Ground-state bootstrap of a soft mode with three components

On the whole of ℝ³, with ħ = 1, H = ½(p_x² + p_y² + p_z²) + V and
  V = 2(x² + y² + z²) + 0.5(x² + y² + z²)² − 0.5(xy + yz + xz).
Bound the ground energy E₀ on both sides.

Bounds, including derived ones, are rounded outwards (lower ones down, upper ones up). Widths, growth factors and percentages come from the printed numbers, and keep two significant digits.

Expanded, V = 0.5x⁴ + x²y² + x²z² + 0.5y⁴ + y²z² + 0.5z⁴ + 2x² − 0.5xy − 0.5xz + 2y² − 0.5yz + 2z². The ground state is invariant under (x, y, z) → (−x, −y, −z), (y, z) → (z, y) and (x, y) → (y, x). The partial derivatives of V are
  V_x = 2x³ + 2xy² + 2xz² + 4x − 0.5y − 0.5z
  V_y = 2x²y + 2y³ + 2yz² − 0.5x + 4y − 0.5z
  V_z = 2x²z + 2y²z + 2z³ − 0.5x − 0.5y + 4z
Stationarity, ⟨[H, O]⟩ = 0, gives
  O = xp_x: ⟨p_x²⟩ = 2⟨x⁴⟩ + 2⟨x²y²⟩ + 2⟨x²z²⟩ + 4⟨x²⟩ − 0.5⟨xy⟩ − 0.5⟨xz⟩
So E₀ = ⟨ε⟩, with ε = 1.5x⁴ + 3x²y² + 3x²z² + 1.5y⁴ + 3y²z² + 1.5z⁴ + 4x² − xy − xz + 4y² − yz + 4z².

Every state has ⟨O†O⟩ ≥ 0, and the ground state also has ⟨O†[H, O]⟩ ≥ 0, as O cannot lower its energy. For O = ∂_x + W, with a polynomial W, these are ⟨P⟩ ≥ 0 and ⟨N⟩ ≥ 0, where
  P = xV_x + W² − W_x, N = ½V_xx − 2WV_x + 0.5|∇W|², and likewise in the other variables.

From below:
  O = ∂_x + 2.3x − 0.1y − 0.1z: P₁ = 2x⁴ + 2x²y² + 2x²z² + 9.29x² − 0.96xy − 0.96xz + 0.01y² + 0.02yz + 0.01z² − 2.3
  O = ∂_y − 0.1x + 2.3y − 0.1z: P₂ = 2x²y² + 2y⁴ + 2y²z² + 0.01x² − 0.96xy + 0.02xz + 9.29y² − 0.96yz + 0.01z² − 2.3
  O = ∂_z − 0.1x − 0.1y + 2.3z: P₃ = 2x²z² + 2y²z² + 2z⁴ + 0.01x² + 0.02xy − 0.96xz + 0.01y² − 0.96yz + 9.29z² − 2.3
  ε − 0.5P₁ − 0.5P₂ − 0.5P₃ = 0.5x⁴ + x²y² + x²z² + 0.5y⁴ + y²z² + 0.5z⁴ − 0.655x² − 0.05xy − 0.05xz − 0.655y² − 0.05yz − 0.655z² + 3.45
This equals 3.197 + vᵀGv, where the positive pivots of G's Gaussian elimination show that it is a sum of squares:
  v = (z², yz, y², xz, xy, x², 1), G = [0.5, 0, 0.42, 0, 0.053, 0.42, −0.3275; 0, 0.16, 0, −0.053, −0.053, 0.053, −0.025; 0.42, 0, 0.5, 0.053, 0, 0.42, −0.3275; 0, −0.053, 0.053, 0.16, −0.053, 0, −0.025; 0.053, −0.053, 0, −0.053, 0.16, 0, −0.025; 0.42, 0.053, 0.42, 0, 0, 0.5, −0.3275; −0.3275, −0.025, −0.3275, −0.025, −0.025, −0.3275, 0.253], pivots ≈ 0.50, 0.16, 0.15, 0.12, 0.099, 0.098, 0.0045
Hence E₀ ≥ 3.197.

From above:
  O = ∂_x + 2.5x: N₄ = −10x⁴ − 10x²y² − 10x²z² − 17x² + 2.5xy + 2.5xz + y² + z² + 5.125
  O = ∂_y + 2.5y: N₅ = −10x²y² − 10y⁴ − 10y²z² + x² + 2.5xy − 17y² + 2.5yz + z² + 5.125
  O = ∂_z + 2.5z: N₆ = −10x²z² − 10y²z² − 10z⁴ + x² + 2.5xz + y² + 2.5yz − 17z² + 5.125
  −ε − 0.2N₄ − 0.2N₅ − 0.2N₆ = 0.5x⁴ + x²y² + x²z² + 0.5y⁴ + y²z² + 0.5z⁴ − x² − y² − z² − 3.075
This equals −3.58 + vᵀGv:
  v = (x² + y² + z², 1), G = [0.5, −0.5; −0.5, 0.505], pivots ≈ 0.50, 0.0050
Hence E₀ ≤ 3.58.

Give weight 1 to x, y and z and weight 2 to each momentum. Both conditions, for all O up to a total weight, and stationarity, for products of two such O, form a semidefinite program in the moments. Its least and greatest ⟨H⟩ bound E₀, and its duals are checked exactly. The width between the bounds is relative to the zero-point energy, E₀ − min V ≈ 3.36.

constraints | free moments | lower | upper | width | seconds
⟨V⟩ with position moments only | 6 | −0.0001 | none | — | 0.02
weight 2, without ⟨O†[H, O]⟩ ≥ 0 | 6 | 3.23 | none | — | 0.02
weight 2 (13 operators) | 6 | 3.23 | 3.53 | 0.089 | 0.04
weight 3 (32 operators) | 15 | 3.36322 | 3.3697 | 0.0019 | 0.09
weight 4 (71 operators) | 29 | 3.36345288 | 3.363467 | 4.2×10⁻⁶ | 0.4
weight 5 (140 operators) | 54 | 3.36345301 | 3.36345302 | 3.0×10⁻⁹ | 3

Trial states give E₀ ≤ 3.3716 (Hartree product) and E₀ ≤ 3.36345302 (24 oscillator states a variable). The bootstrap's upper bound passes the first at weight 3.

With constraints left out at weight 3, each bound's distance from the opposite end of the best interval, [3.36345301, 3.36345302], grows by the factor in brackets:

restriction | lower | upper
momenta appear in no product | 3.3616 (×8.0) | 3.53 (×27)
no O above weight 2 mixes variables | 3.3581 (×23) | 3.380 (×2.6)
no O above weight 2 mixes three variables | 3.36322 (×1.0) | 3.3697 (×1.0)
⟨O†O⟩ only without momenta | 1.98 (×5900) | 3.53 (×27)
⟨O†[H, O]⟩ ≥ 0 only to weight 2, stationarity kept | 3.23 (×570) | 3.53 (×27)

The same constraints bound other means. The further columns are uncertified.

mean of | certified at weight 3 | a loose optimum at weight 2, without ⟨O†[H, O]⟩ ≥ 0 | Hartree product state
x² | [0.20461, 0.20554] | 0.2185 | 0.20
xy | [0.00844, 0.00897] | 0.011 | 0 within 10⁻⁴
x⁴ | [0.1227, 0.1255] | 0.08716 | 0.12
p_x² | [1.2236, 1.2273] | 1.15 | 1.23

The loose optimum has ⟨x⁴⟩/⟨x²⟩² = 1.83, while the true ratio is in [2.904, 2.998]. O = x + 0.96y + 0.96z − 0.03x³ − 0.04x²y − 0.04x²z − 0.05xy² − 0.05xz² has zero mean, ⟨O[H, O]⟩ ≤ 1.3664 and ⟨O²⟩ ≥ 0.6049, so E₁ − E₀ ≤ 2.259 (diagonalization gives 2.242). A Gaussian with variances 0.2, 0.2 and 0.2 gives E₀ ≤ 3.3750, above the best upper bound by 0.34% of the zero-point energy.